A few dressed operators in place of all of T1 and T2: 7 electrons in 6 orbitals of the radical [CH2]N=C with its C1–N–C3–H6 dihedral at 0°

The radical C₂H₄N (SMILES [CH2]N=C, with its heavy atoms numbered from the left), turned about its N–C3 bond so that the dihedral C1–N–C3–H6 is 0° (from 22°). Bond lengths in Å: C1–N, N–C3 1.29. We keep 7 electrons in 6 atom-centred combinations of ROHF/def2-SVP orbitals of the doublet, and freeze the other 16. They are 1 = sp(N→C3), 2 = sp(C3→N), 3 = sp(N), 4 = p(C1), 5 = p(N), 6 = p(C3).

H = Σ h_pq E_pq + ½ Σ (pq|rs)(E_pq E_rs − δ_qr E_ps), where E_pq = a_p†a_q + b_p†b_q, and a and b annihilate up and down electrons. Our bounds are for this finite model, defined by these rounded integrals, with h_pq = h_qp, (pq|rs) = (qp|rs) = (rs|pq) and all others zero. Repulsion integrals under 4 were replaced by their mean field. All energies are in millihartree.
h11 = −4000, h22 = −3012, h33 = −3496, h44 = −2141, h55 = −3575, h66 = −2548, h12 = −676, h13 = −102, h14 = 6, h15 = 30, h16 = 44, h23 = −42, h24 = −7, h25 = 42, h26 = 34, h34 = −29, h35 = −1, h36 = 16, h45 = −95, h46 = −19, h56 = −115
(11|11) = 1018, (11|22) = 586, (11|33) = 666, (11|44) = 320, (11|55) = 752, (11|66) = 420, (22|22) = 805, (22|33) = 409, (22|44) = 239, (22|55) = 443, (22|66) = 598, (33|33) = 717, (33|44) = 318, (33|55) = 637, (33|66) = 322, (44|44) = 575, (44|55) = 346, (44|66) = 210, (55|55) = 752, (55|66) = 352, (66|66) = 584
(12|12) = 18, (13|13) = 59, (15|15) = 89, (23|23) = 14, (25|25) = 5, (26|26) = 70, (35|35) = 58, (45|45) = 6, (56|56) = 6
(11|12) = 16, (11|13) = 16, (11|14) = 5, (11|15) = −6, (11|16) = −4, (11|23) = −6, (11|26) = −10, (11|45) = −23, (11|46) = 7, (11|56) = −6, (22|12) = 31, (22|13) = 9, (22|15) = −7, (22|23) = −44, (22|24) = 4, (22|25) = −4, (22|26) = −7, (22|45) = −9, (22|46) = 10, (33|12) = −7, (33|13) = 35, (33|15) = −5, (33|23) = 26, (33|26) = −8, (33|45) = −12, (33|46) = 5, (33|56) = −15, (44|13) = −21, (44|23) = 4, (44|46) = 7, (44|56) = −5, (55|13) = 13, (55|15) = −10, (55|16) = −4, (55|23) = 12, (55|26) = −11, (55|45) = −12, (55|46) = 6, (55|56) = −15, (66|12) = 6, (66|13) = 9, (66|15) = −9, (66|23) = −29, (66|25) = −5, (66|26) = −13, (66|45) = −5, (66|46) = 8, (66|56) = −5
(12|23) = −5, (12|56) = 7, (13|45) = −6, (14|15) = −9, (14|35) = −6, (15|16) = 7, (15|25) = 6, (15|26) = 24, (15|34) = −5, (15|35) = 33, (16|26) = 4, (25|26) = 10, (25|35) = 6, (26|35) = 8, (26|36) = −6, (35|36) = −4

Can we bound the energy E of the lowest doublet to within 0.5 with a few well-chosen sums of cubic operators? The variational 2-RDM (two-electron reduced density matrix) lower bound, or bootstrap, is a semidefinite program. Its unknowns are the one- and two-body moments (expectation values), and it minimizes ⟨H⟩ under conditions that the true state meets. The moments that it finds, the minimizer, need not be those of any state. They can be taken real, and averaged over spin rotations. For an open shell, averaging over rotations makes the program smaller but the bound weaker. We start with the sum rules ⟨N⟩ = 7, ⟨E_pq N⟩ = 7⟨E_pq⟩ and ⟨S²⟩ = ¾, and with ⟨O†O⟩ ≥ 0 for every O that removes two electrons (the P condition), adds two (Q) or moves one (G). The three-index conditions T1 and T2 are large, so we impose them only on a few chosen operators, such as eigenvectors of their matrices at the current minimizer. Each can give a separate inequality, or a row of a small matrix, which covers their combinations too. At each step we try further conditions, shortlist them by their results, and from that list keep the cheapest that meets the target, or else the cheapest that gains at least half as much as the best.

For orbital 1, say, α1 = a1†a1, β1 = b1†b1, α1′ = 1 − α1, n1 = E11, and S1 is its spin. A configuration lists the number of electrons in each orbital. The upper bound comes from a trial state, here the lowest doublet eigenvector, at −14288.78. Its main configurations, with their weights rounded down, are 112111 31.7%, 202111 16.8%, 022111 8.9%, 112120 7.0%, 112021 4.9%, 112102 4.1%. Numbers are computed in floating point unless they are called proved. Proved bounds are rounded outwards. Unproved energies and gains can be off by 1 in their last digit, as we round them so that they add up. Working uses the printed numbers, an expectation value given without working uses the unrounded moments, and a 0 may be a small number rounded.

Step 1. P, Q and G give −14298.82, which leaves a gap of 10.04. We show a few of the moments, rounded, in units of 10⁻⁴. We mostly pick ones that differ a lot from the trial state's, or that a test below depends on.
moment | meaning | trial state | minimizer
S1·S2 | spin correlation of sp(N→C3) and sp(C3→N) | −4064 | −4149
S1·S4 | spin correlation of sp(N→C3) and p(C1) | −125 | −83
S1·S6 | spin correlation of sp(N→C3) and p(C3) | −213 | −311
S2·S6 | spin correlation of sp(C3→N) and p(C3) | 198 | 301
S4·S5 | spin correlation of p(C1) and p(N) | −2523 | −2783
E13 | an electron from sp(N) to sp(N→C3) | −85 | −62
E54 | an electron from p(C1) to p(N) | 5834 | 5938
Against the trial state, the minimizer changes the terms of H that move no electrons by −11.1. Among the others, it saves most on moving an electron from p(C1) to p(N) (−3.4).

Erdahl's T1 condition is ⟨O†O + OO†⟩ ≥ 0 for any sum O of products of three annihilators. The three-body terms cancel. T2 is like T1, but for products of a creator followed by two annihilators.
We count one eigenvector for each spin multiplet, and mark the quartets with a star. T1's lowest eigenvalues are −85, −67, −54, −51, −46, −37, −31. T2's lowest eigenvalues are −162, −114, −96, −93, −88*, −82, −75. The lowest eigenvector of T2 begins 0.37 a6†b4a4 − 0.32 a6†b6a6 − 0.31 a4†b6a6 + 0.26 a4†b4a4 − 0.24 a5†b4a4. These terms carry 46% of its weight, and on their own give ⟨O†O + OO†⟩ = 913, so the small terms are what makes it negative.

To find the numbered tests, we scan thousands of simple three-index inequalities at the minimizer, and pick a few that it breaks, favouring short ones with a large estimated gain.

(1) This tests the spins and occupations of sp(N→C3), sp(C3→N) and p(C1) with the T2 operators u = a4†a1a2 and v = b4†a1b2, writing (u,v) for ⟨u†v + vu†⟩.
(u,u) = ⟨α1α2α4′ + α1′α2′α4⟩ = ⟨α4 + α1α2 − α1α4 − α2α4⟩ = 4890 + 8 − 2751 − 2159 = −12, which is already impossible
(v,v) = ⟨α1β2β4′ + α1′β2′β4⟩ = ⟨β4 + α1β2 − α1β4 − β2β4⟩ = 4890 + 2774 − 2807 − 2159 = 2698
(u,v) = ⟨a2†b4†b2a4⟩ = −91
For O = 20u + v, (O,O) = 400(−12) + 2698 + 40(−91) = −5742, which is impossible. The trial state gives 4849.

T2′ extends T2 by letting each of its two squares add its own single annihilators, on any of the same orbitals, to O. Three sets in braces give the orbitals for each of O's three factors. Eigenvectors halfway to the trial state are taken at the mean of its moments and the minimizer's.
A condition's cost is its number of Lagrange multipliers: one for an equation or inequality, and r(r + 1)/2 for each spin block with r rows, which makes 2034 for P, Q and G. Its gain is the rise in the bound when we add it and solve again.
condition | cost | gain
lowest T1 eigenvector | 1 | 1.00
T2 on {4}†{1}{2} | 4 | 0.32
5 lowest T1 eigenvectors as separate inequalities | 5 | 1.95
5 lowest T2 eigenvectors as separate inequalities | 5 | 1.32
5 lowest T2 eigenvectors as one matrix | 11 | 1.65
5 lowest T2 eigenvectors halfway to the trial state as one matrix | 11 | 2.50
5 lowest T1 eigenvectors as one matrix | 15 | 2.15
10 lowest T1 eigenvectors as one matrix | 46 | 2.68
10 lowest T2 eigenvectors as one matrix | 46 | 3.04
T2′ on the commutators [H, a_p] | 171 | 0.00
We keep the 5 lowest T1 eigenvectors as separate inequalities, and the gap falls to 8.09.

Step 2.
moment | meaning | trial state | minimizer
S1·S2 | spin correlation of sp(N→C3) and sp(C3→N) | −4064 | −4130
S2·S6 | spin correlation of sp(C3→N) and p(C3) | 198 | 312
S4·S5 | spin correlation of p(C1) and p(N) | −2523 | −2828
E54 | an electron from p(C1) to p(N) | 5834 | 5961
E51² | a pair from sp(N→C3) to p(N) | −103 | −211

T1's lowest eigenvalues are −46, −38, −37, −36, −33, −27, −25. T2's lowest eigenvalues are −66, −63, −60, −56, −52, −50, −48. The lowest eigenvector of T2 begins 0.34 a5†b4a1 + 0.24 b1†b5b4 + 0.23 a6†b4a2 − 0.19 a5†b5a5 + 0.18 b5†b4b1. These terms carry 29% of its weight, and on their own give ⟨O†O + OO†⟩ = 484.

(2) This tests the spins and occupations of sp(N→C3), sp(C3→N) and p(C3) with the T2 operators u = b2†a1a2 and v = b6†a1a6.
(u,u) = ⟨α1α2β2′ + α1′α2′β2⟩ = ⟨β2 + α1α2 − α1β2 − α2β2⟩ = 4354 + 7 − 2760 − 1597 = 4
(v,v) = ⟨α1α6β6′ + α1′α6′β6⟩ = ⟨β6 + α1α6 − α1β6 − α6β6⟩ = 4857 + 2764 − 2981 − 1104 = 3536
(u,v) = ⟨−a2†b6†b2a6⟩ = 208
For O = 19u − v, (O,O) = 361(4) + 3536 − 38(208) = −2924, which is impossible. The trial state gives 3731.

condition | cost | gain
lowest T1 eigenvector | 1 | 0.33
lowest T2 eigenvector | 1 | 0.65
(2) with any coefficients | 3 | 0.27
5 lowest T1 eigenvectors as separate inequalities | 5 | 0.91
5 lowest T2 eigenvectors as separate inequalities | 5 | 1.11
5 lowest T1 eigenvectors as one matrix | 15 | 1.10
5 lowest T2 eigenvectors as one matrix | 15 | 1.33
10 lowest T2 eigenvectors as one matrix | 46 | 1.91
T2 on {1,2}†{6}{1,2} | 46 | 0.61
5 lowest T1 eigenvectors in one matrix with those kept | 55 | 1.47
We keep the 5 lowest T2 eigenvectors as separate inequalities, and the gap falls to 6.98.

Step 3.
moment | meaning | trial state | minimizer
S1·S2 | spin correlation of sp(N→C3) and sp(C3→N) | −4064 | −4133
S1·S6 | spin correlation of sp(N→C3) and p(C3) | −213 | −305
S2·S6 | spin correlation of sp(C3→N) and p(C3) | 198 | 293
E54 | an electron from p(C1) to p(N) | 5834 | 5895
E13² | a pair from sp(N) to sp(N→C3) | −117 | −271

T1's lowest eigenvalues are −43, −32, −29, −27, −24, −23, −19. T2's lowest eigenvalues are −57, −51, −46, −45, −41, −41, −39. The lowest eigenvector of T2 begins 0.29 a6†b4a4 − 0.28 a5†b4a4 − 0.24 a4†b6a6 + 0.22 a4†b4a4 + 0.17 a5†b4a1. These terms carry 30% of its weight, and on their own give ⟨O†O + OO†⟩ = 369.

(3) This tests the spins and occupations of sp(N→C3), sp(C3→N) and p(C3) with the T2 operators u = b2†a1a2, v = b1†a1a2 and w = b6†a1a6.
(u,u) = ⟨α1α2β2′ + α1′α2′β2⟩ = ⟨β2 + α1α2 − α1β2 − α2β2⟩ = 4358 + 7 − 2762 − 1600 = 3
(v,v) = ⟨α1β1′α2 + α1′β1α2′⟩ = ⟨β1 − α1β1 + α1α2 − β1α2⟩ = 5645 − 2884 + 7 − 2762 = 6
(w,w) = ⟨α1α6β6′ + α1′α6′β6⟩ = ⟨β6 + α1α6 − α1β6 − α6β6⟩ = 4844 + 2757 − 2960 − 1112 = 3529
(u,v) = ⟨b2†b1 − b2†b1α1 − b2†b1α2⟩ = 4871 − 2793 − 2073 = 5
(u,w) = ⟨−a2†b6†b2a6⟩ = 195
(v,w) = ⟨−a2†b6†b1a6⟩ = 31
For O = 20u − 5v − w, (O,O) = 400(3) + 25(6) + 3529 − 200(5) − 40(195) + 10(31) = −3611, which is impossible. The trial state gives 4997. Mixing in 3611/8608 ≈ 42% of the trial state would repair it, so alone it can close at most that much of the gap.

To search for good orbitals for a type of condition, we estimate the gains of many choices, solve with up to three of the most promising, and list the best. Other candidates may just take the orbitals of a numbered test. In all we solve with 12 conditions, and list 10.
condition | cost | gain
(3) alone | 1 | 0.22
5 lowest T1 eigenvectors as separate inequalities | 5 | 0.52
5 lowest T2 eigenvectors as separate inequalities | 5 | 0.64
5 lowest T1 eigenvectors as one matrix | 15 | 0.68
5 lowest T1 eigenvectors halfway to the trial state as one matrix | 15 | 1.10
5 lowest T2 eigenvectors as one matrix | 15 | 0.77
5 lowest T2 eigenvectors halfway to the trial state as one matrix | 15 | 1.08
T1 on {1}{2,3,6}{2,3,6} | 51 | 0.31
5 lowest T1 eigenvectors in one matrix with those kept | 55 | 0.92
5 lowest T2 eigenvectors in one matrix with those kept | 55 | 1.22
We keep the 5 lowest T2 eigenvectors as separate inequalities, and the gap falls to 6.34.

Step 4.
moment | meaning | trial state | minimizer
S1·S2 | spin correlation of sp(N→C3) and sp(C3→N) | −4064 | −4128
S1·S6 | spin correlation of sp(N→C3) and p(C3) | −213 | −301
S2·S6 | spin correlation of sp(C3→N) and p(C3) | 198 | 281
E13² | a pair from sp(N) to sp(N→C3) | −117 | −269
E21n2 | an electron from sp(N→C3) to sp(C3→N), times electrons in sp(C3→N) | 4171 | 4150
Against the trial state, the minimizer changes the terms of H that move no electrons by −7.0. Among the others, it saves most on moving a pair from sp(N) to sp(N→C3) (−0.9), then a pair from sp(N→C3) to p(N) (−0.8), then an electron from sp(N) to sp(N→C3) (−0.7).

T1's lowest eigenvalues are −36, −29, −23, −22, −19, −18, −16. T2's lowest eigenvalues are −46, −43, −39, −35, −33, −32, −32. The lowest eigenvector of T2 begins 0.32 a2†b4a4 − 0.22 a2†b6a6 − 0.19 a1†b6a6 + 0.17 a6†a6b2 − 0.16 a1†a6b1. These terms carry 24% of its weight, and on their own give ⟨O†O + OO†⟩ = 479.

(4) This tests the spins and occupations of sp(N→C3), sp(C3→N) and p(N) with the T2 operators u = b2†a1a2, v = b1†a1a2 and w = b5†a1a5.
(u,u) = ⟨α1α2β2′ + α1′α2′β2⟩ = ⟨β2 + α1α2 − α1β2 − α2β2⟩ = 4359 + 8 − 2760 − 1605 = 2
(v,v) = ⟨α1β1′α2 + α1′β1α2′⟩ = ⟨β1 − α1β1 + α1α2 − β1α2⟩ = 5646 − 2888 + 8 − 2760 = 6
(w,w) = ⟨α1α5β5′ + α1′α5′β5⟩ = ⟨β5 + α1α5 − α1β5 − α5β5⟩ = 5417 + 2999 − 2847 − 2216 = 3353
(u,v) = ⟨b2†b1 − b2†b1α1 − b2†b1α2⟩ = 4873 − 2794 − 2075 = 4
(u,w) = ⟨−a2†b5†b2a5⟩ = −163
(v,w) = ⟨−a2†b5†b1a5⟩ = −21
For O = 20u − 5v + w, (O,O) = 400(2) + 25(6) + 3353 − 200(4) + 40(−163) − 10(−21) = −2807, which is impossible. The trial state gives 5173. So alone it can close at most 2807/7980 ≈ 35% of the gap.

We solve with 11 conditions, and list 10.
condition | cost | gain
lowest T2 eigenvector | 1 | 0.21
(4) alone | 1 | 0.16
5 lowest T1 eigenvectors as separate inequalities | 5 | 0.44
5 lowest T2 eigenvectors as separate inequalities | 5 | 0.49
5 lowest T1 eigenvectors as one matrix | 15 | 0.89
5 lowest T2 eigenvectors as one matrix | 15 | 0.61
10 lowest T1 eigenvectors as one matrix | 46 | 1.15
T2 on {1,2}†{6}{1,2} | 46 | 0.39
5 lowest T1 eigenvectors in one matrix with those kept | 55 | 1.06
5 lowest T2 eigenvectors in one matrix with those kept | 120 | 1.27
We keep the 5 lowest T1 eigenvectors as one matrix, and the gap falls to 5.45.

Step 5.
moment | meaning | trial state | minimizer
S1·S2 | spin correlation of sp(N→C3) and sp(C3→N) | −4064 | −4117
S1·S6 | spin correlation of sp(N→C3) and p(C3) | −213 | −300
S2·S6 | spin correlation of sp(C3→N) and p(C3) | 198 | 280
E13 | an electron from sp(N) to sp(N→C3) | −85 | −75
E13² | a pair from sp(N) to sp(N→C3) | −117 | −233

T1's lowest eigenvalues are −30, −27, −24, −19, −15, −14, −11. T2's lowest eigenvalues are −41, −36, −35, −32, −30, −28, −27. The lowest eigenvector of T2 begins 0.33 a2†b4a4 − 0.26 a6†b6a4 − 0.24 a6†b4a4 + 0.20 a6†b6a6 − 0.20 b6†b6b4. These terms carry 31% of its weight, and on their own give ⟨O†O + OO†⟩ = 624.

(5) This tests the spins and occupations of sp(N→C3), sp(C3→N) and p(C3) with the T1 operators u = a1a2b6 and v = b1a2a6.
(u,u) = ⟨α1α2β6 + α1′α2′β6′⟩ = ⟨1 − α1 − α2 − β6 + α1α2 + α1β6 + α2β6⟩ = 10000 − 5646 − 4360 − 4827 + 9 + 2946 + 1885 = 7
(v,v) = ⟨β1α2α6 + β1′α2′α6′⟩ = ⟨1 − β1 − α2 − α6 + β1α2 + β1α6 + α2α6⟩ = 10000 − 5646 − 4360 − 4827 + 2753 + 2946 + 2072 = 2938
(u,v) = ⟨−a1†b6†b1a6⟩ = −200
For O = 14u + v, (O,O) = 196(7) + 2938 + 28(−200) = −1290, which is impossible. The trial state gives 1698. So alone it can close at most 1290/2988 ≈ 43% of the gap.

condition | cost | gain
(5) alone | 1 | 0.07
5 lowest T1 eigenvectors as separate inequalities | 5 | 0.28
5 lowest T2 eigenvectors as separate inequalities | 5 | 0.31
10 lowest T2 eigenvectors as separate inequalities | 10 | 0.53
5 lowest T1 eigenvectors as one matrix | 15 | 0.40
5 lowest T1 eigenvectors halfway to the trial state as one matrix | 15 | 0.51
5 lowest T2 eigenvectors as one matrix | 15 | 0.43
T2 on {1,2}†{6}{1,2} | 46 | 0.23
5 lowest T1 eigenvectors in one matrix with those kept | 120 | 0.65
5 lowest T2 eigenvectors in one matrix with those kept | 120 | 0.86
We keep the 10 lowest T2 eigenvectors as separate inequalities, and the gap falls to 4.92.

Step 6. The unit is now 10⁻⁵.
moment | meaning | trial state | minimizer
S1·S2 | spin correlation of sp(N→C3) and sp(C3→N) | −40643 | −41059
S1·S6 | spin correlation of sp(N→C3) and p(C3) | −2125 | −2786
S2·S5 | spin correlation of sp(C3→N) and p(N) | −1806 | −2377
S2·S6 | spin correlation of sp(C3→N) and p(C3) | 1985 | 2677
E13² | a pair from sp(N) to sp(N→C3) | −1169 | −2009

T1's lowest eigenvalues are −241, −232, −216, −200, −173, −135, −120*. T2's lowest eigenvalues are −488, −372, −322, −312, −271, −260, −240. The lowest eigenvector of T2 begins 0.26 a6†b4a4 − 0.22 a4†b6a6 − 0.20 a6†b6a6 + 0.20 a5†a6b5 + 0.20 a4†b4a4. These terms carry 24% of its weight, and on their own give ⟨O†O + OO†⟩ = 4353.

(6) This tests the spins and occupations of sp(N→C3), sp(C3→N) and p(N) with the T2 operators u = b2†a1a2 and v = b5†a1a5.
(u,u) = ⟨α1α2β2′ + α1′α2′β2⟩ = ⟨β2 + α1α2 − α1β2 − α2β2⟩ = 43548 + 110 − 27483 − 16122 = 53
(v,v) = ⟨α1α5β5′ + α1′α5′β5⟩ = ⟨β5 + α1α5 − α1β5 − α5β5⟩ = 54260 + 30072 − 28627 − 22234 = 33471
(u,v) = ⟨−a2†b5†b2a5⟩ = −1585
For O = 20u + v, (O,O) = 400(53) + 33471 + 40(−1585) = −8729, which is impossible. The trial state gives 42343.

We solve with 12 conditions, and list 10.
condition | cost | gain
lowest T1 eigenvector | 1 | 0.08
(6) with any coefficients | 3 | 0.01
5 lowest T1 eigenvectors as separate inequalities | 5 | 0.22
5 lowest T2 eigenvectors as separate inequalities | 5 | 0.28
5 lowest T1 eigenvectors as one matrix | 15 | 0.29
5 lowest T2 eigenvectors as one matrix | 15 | 0.32
10 lowest T2 eigenvectors as one matrix | 46 | 0.56
T1 on {1}{2,6}{3,5,6} | 81 | 0.13
5 lowest T1 eigenvectors in one matrix with those kept | 120 | 0.54
5 lowest T2 eigenvectors in one matrix with those kept | 325 | 1.17
We keep the 5 lowest T2 eigenvectors in one matrix with those kept, and the gap falls to 3.75.

We stop here, at our limit of six steps.

These six additions cost 365, and fall short of the target. Leaving out each addition in turn would lose 0.01, 0.00, 0.00, 0.29, 0.00 and 1.17. For comparison, P, Q and G would leave 2.74 with all of T1 at a cost of 2695, or 0.25 with all of T2′ at a cost of 30201.

For the member of the multiplet with Sz = S, which S₊ annihilates, instead of the average over rotations, P, Q and G alone would cost 5772 and leave an energy gap of 3.79.

For the conditions that we kept, the Lagrange multipliers write H as a constant plus terms with nonnegative expectation values (a sum-of-squares certificate, too long to print). Rounding them and the trial state, checking in exact arithmetic and rounding the result outwards proves −14292.53 ≤ E ≤ −14288.77.
Evaluating the certificate in the trial state shows where the remaining gap is, rounded so as to add up: 0.08 in P, 0.54 in Q, 1.33 in G, 0.10 in step 1's addition, 0.23 in step 4's addition and 1.47 in step 6's addition. The other conditions have under 0.01 each.